A one-dimensional mixture of three Bose gases with contact repulsion

Spinless particles fill an infinite line, with ħ = 1, total density 1 and pair potentials λc δ(x − x′). We bound the ground-state energy per particle, E, at λ = 0.05, 0.2, 1 and 10.

Species | Density | Mass | c with A | c with B | c with C
A (boson) | 0.4 | 1 | 4 | 3 | 0
B (boson) | 0.5 | 4 | 3 | 6 | 4
C (boson) | 0.1 | 2 | 0 | 4 | 8

Bounds on E and e(γ) are rounded outwards (lower ones down, upper ones up). Gaps come from the printed numbers.

A Lieb–Liniger gas of density n, inverse mass μ and coupling g has the energy density μn³e(γ)/2, with γ = g/(μn). Here e rises from γ at weak coupling to π²/3, and is enclosed from its integral equation, at the unrounded γ. The lowest state of any symmetry is bosonic, so this is a lower bound for any set of species that share μ and g. Split H into such pieces, where the μ's of those that hold a species add to at most its 1/mass, and the g's of those that hold a pair to at most its λc. The pieces' energies add to a lower bound.

λ | Piece | n | μ | g | γ | e(γ) ≥ | Energy
0.05 | AB | 0.9 | 0.16 | 0.15 | 1.04 | 0.6593 | 0.03845
0.05 | BC | 0.6 | 0.0876 | 0.15 | 2.85 | 1.312 | 0.01241
0.05 | A | 0.4 | 0.84 | 0.05 | 0.149 | 0.1258 | 0.00338
0.05 | C | 0.1 | 0.4124 | 0.25 | 6.06 | 1.926 | 0.00040
So E ≥ 0.0546. Unused coupling: BC 0.05.
0.2 | AB | 0.9 | 0.2 | 0.6 | 3.33 | 1.435 | 0.1046
0.2 | BC | 0.6 | 0.05 | 0.6 | 20.0 | 2.724 | 0.0147
0.2 | A | 0.4 | 0.8 | 0.2 | 0.625 | 0.4402 | 0.0113
0.2 | C | 0.1 | 0.45 | 1 | 22.2 | 2.773 | 0.0006
So E ≥ 0.131. Unused coupling: BC 0.2.
1 | AB | 0.9 | 0.25 | 2.95 | 13.1 | 2.491 | 0.2270
1 | A | 0.4 | 0.75 | 1.05 | 3.50 | 1.475 | 0.0354
1 | C | 0.1 | 0.5 | 8 | 160 | 3.209 | 0.0008
So E ≥ 0.263. Unused coupling: AB 0.05, BB 3.05, BC 4.
10 | AB | 0.9 | 0.25 | 26 | 116 | 3.178 | 0.2896
10 | A | 0.4 | 0.75 | 14 | 46.7 | 3.025 | 0.0726
10 | C | 0.1 | 0.5 | 80 | 1600 | 3.281 | 0.0008
So E ≥ 0.363. Unused coupling: AB 4, BB 34, BC 40.

From above, a group of species shares one Lieb–Liniger wavefunction, with μ averaged over its particles and g over its pairs. Groups that overlap are independent, and add the mean field λc n n′ for each two of their species. Separate domains divide the line; n is then the density inside one, and its energy is weighted by its share.

λ | Group | Domain (share) | n | μ | g | γ | e(γ) ≤ | Energy
0.05 | A | 1 (1) | 0.4 | 1 | 0.2 | 0.500 | 0.3660 | 0.01171
0.05 | BC | 1 (1) | 0.6 | 7/24 | 0.275 | 1.57 | 0.8911 | 0.02807
Mean field adds 0.03000, so E ≤ 0.0698.
0.2 | A | 1 (0.45) | 8/9 | 1 | 0.8 | 0.900 | 0.5893 | 0.0931
0.2 | C | 1 (0.45) | 2/9 | 0.5 | 1.6 | 14.4 | 2.549 | 0.0031
0.2 | B | 2 (0.55) | 10/11 | 0.25 | 1.2 | 5.28 | 1.814 | 0.0937
So E ≤ 0.190.
1 | A | 1 (0.51) | 40/51 | 1 | 4 | 5.10 | 1.786 | 0.2197
1 | C | 1 (0.51) | 10/51 | 0.5 | 8 | 81.6 | 3.135 | 0.0030
1 | B | 2 (0.49) | 50/49 | 0.25 | 6 | 23.5 | 2.798 | 0.1821
So E ≤ 0.405.
10 | A | 1 (0.55) | 8/11 | 1 | 40 | 55.0 | 3.064 | 0.3241
10 | C | 1 (0.55) | 2/11 | 0.5 | 80 | 880 | 3.275 | 0.0027
10 | B | 2 (0.45) | 10/9 | 0.25 | 60 | 216 | 3.230 | 0.2492
So E ≤ 0.576.

Method | λ = 0.05 | λ = 0.2 | λ = 1 | λ = 10
E ≥, pieces of one species (0.02 s per λ) | 0.0307 | 0.069 | 0.122 | 0.152
E ≥, pieces of up to two species (0.04 s) | 0.0546 | 0.131 | 0.263 | 0.363
E ≥, pieces of up to three species (0.04 s) | 0.0546 | 0.131 | 0.263 | 0.363
E ≤, all independent | 0.0708 | 0.230 | 0.923 | 8.153
E ≤, one group | 0.0742 | 0.228 | 0.576 | 0.892
E ≤, all apart | 0.0914 | 0.250 | 0.543 | 0.785
E ≤, best grouping | 0.0698 | 0.190 | 0.405 | 0.576
best gap/upper bound | 22% | 31% | 35% | 37%